Weighted Anderson clusters for the spin-1 Heisenberg chain of linked three-pointed stars

Each cell n ∈ ℤ has spins aₙ, bₙ, cₙ and dₙ of length 1 (ħ = 1), and

H = Σₙ [−aₙ·bₙ − bₙ·cₙ − bₙ·dₙ + 0.5 dₙ·aₙ₊₁].

Bound the ground-state energy per cell, e, by sharing each coupling among its copies in a finite cluster, equally and then optimally.

Gaps and percentage ranges come from the printed, rounded bounds, and the ranges are rounded outwards (lower ends down, upper ends up).

If the translates of K add up to H, then e is at least K's lowest level. All bounds are verified and rounded outwards. On the consecutive sites b₁, c₁, d₁, a₂, b₂ (written b₁…b₂), equal shares give

K = −a₂·b₂ − b₁·c₁ − b₁·d₁ + (1/2) d₁·a₂.

The lowest sectors of K begin at −3.719 for total spin 1 (15 multiplets), −3.604 for 2 (15), −3.408 for 3 (10) and −3.078 for 4 (4). So e ≥ −3.719.

On a₁…b₂, equal shares give

K = −(1/2) (a₁·b₁ + a₂·b₂) − b₁·c₁ − b₁·d₁ + (1/2) d₁·a₂.

The lowest sectors of K begin at −3.106 for total spin 1 (36 multiplets), −3.7073 for 2 (40), −3.596 for 3 (29) and −3.419 for 4 (15). So e ≥ −3.708.

The lowest multiplet has ⟨a₁·b₁⟩ = 0.993 and ⟨a₂·b₂⟩ = 0.966. To first order, moving part of a negative coupling to a copy with a lower mean raises the level. Optimizing and rounding gives

K = −0.25 a₁·b₁ − 0.75 a₂·b₂ − b₁·c₁ − b₁·d₁ + 0.5 d₁·a₂.

The lowest sectors of K begin at −3.377 for total spin 1, −3.7033 for 2, −3.586 for 3 and −3.399 for 4. So e ≥ −3.704.

Matrix-product states of bond dimension χ give e ≤ −3.618 (χ = 2), −3.638 (χ = 4), −3.646 (χ = 8) and −3.649 (χ = 16 to 48). For 8 of the 15 clusters tried, picked by their results, the table has the lower bound with equal shares, that level's total spin, and the bound with optimized shares. A gap is the distance to −3.649 as a fraction of |e| ≈ 3.649.

cluster | spins | states | equal shares | total spin | gap | optimized | gap | time
b₁…b₂ | 5 | 243 | −3.719 | 1 | 1.9% | −3.719 | 1.9% | 0.01 s
a₁…b₂ | 6 | 729 | −3.708 | 2 | 1.6% | −3.704 | 1.5% | 0.02 s
b₁…c₂ | 6 | 729 | −3.718 | 0 | 1.9% | −3.718 | 1.9% | 0.01 s
c₁…d₂ | 6 | 729 | −3.733 | degenerate | 2.3% | −3.733 | 2.3% | 0.01 s
d₁…a₃ | 6 | 729 | −3.696 | 2 | 1.3% | −3.696 | 1.3% | 0.01 s
d₁…b₃ | 7 | 2187 | −3.708 | 1 | 1.6% | −3.695 | 1.3% | 0.06 s
b₁…a₃ | 8 | 6561 | −3.709 | 0 | 1.6% | −3.695 | 1.3% | 0.1 s
b₁…b₃ | 9 | 19683 | −3.684 | 1 | 0.96% | −3.680 | 0.85% | 0.5 s

So −3.680 ≤ e ≤ −3.649. The lower bound comes from the row b₁…b₃, whose shares are listed below. The cluster c₁…d₂, which cuts b₁·c₁, b₁·d₁ on the left and d₂·a₃ on the right, leaves an optimized gap of 0.084, which is 1.8 times the 0.047 of d₁…a₃, which cuts b₁·d₁ on the left and a₃·b₃ on the right. On d₁…b₃ optimizing gains 0.013. With the rest kept equal, reweighting aₙ·bₙ alone recovers 96% of the unrounded gain; dₙ·aₙ₊₁ alone, 91% (separate gains need not add up).

On b₁…b₃, the rounded shares below, listed from left to right, prove e ≥ −3.680. At the optimum, some state of the lowest level gives all copies of a term one mean. The means are uncertified.

term | copies' means at equal shares | new shares | common mean at the optimum | trial state
aₙ·bₙ | 0.97, 0.98 | −0.78, −0.22 | 0.973 | 0.965
bₙ·cₙ | 1.00, 1.00 | −0.41, −0.59 | 0.997 | 0.997
bₙ·dₙ | 0.98, 0.96 | −0.41, −0.59 | 0.971 | 0.965
dₙ·aₙ₊₁ | −1.47, −1.49 | 0.3, 0.2 | −1.476 | −1.445

The classical energy is −3.5, so fluctuations deepen it by 4.2 to 5.2%. Linear spin-wave theory gives −3.6302, above [−3.680, −3.649].

With coupling J on dₙ·aₙ₊₁, the cluster a₁…b₂ has these rounded best shares. The upper bounds use χ ≤ 16.

J | equal-share bound | shares of aₙ·bₙ | e ≥ | e ≤
0.25 | −3.337 | −0.25, −0.75 | −3.336 | −3.303
0.75 | −4.101 | −0.25, −0.75 | −4.092 | −4.021
1 | −4.510 | −0.2, −0.8 | −4.494 | −4.412
1.5 | −5.364 | −0.1, −0.9 | −5.328 | −5.235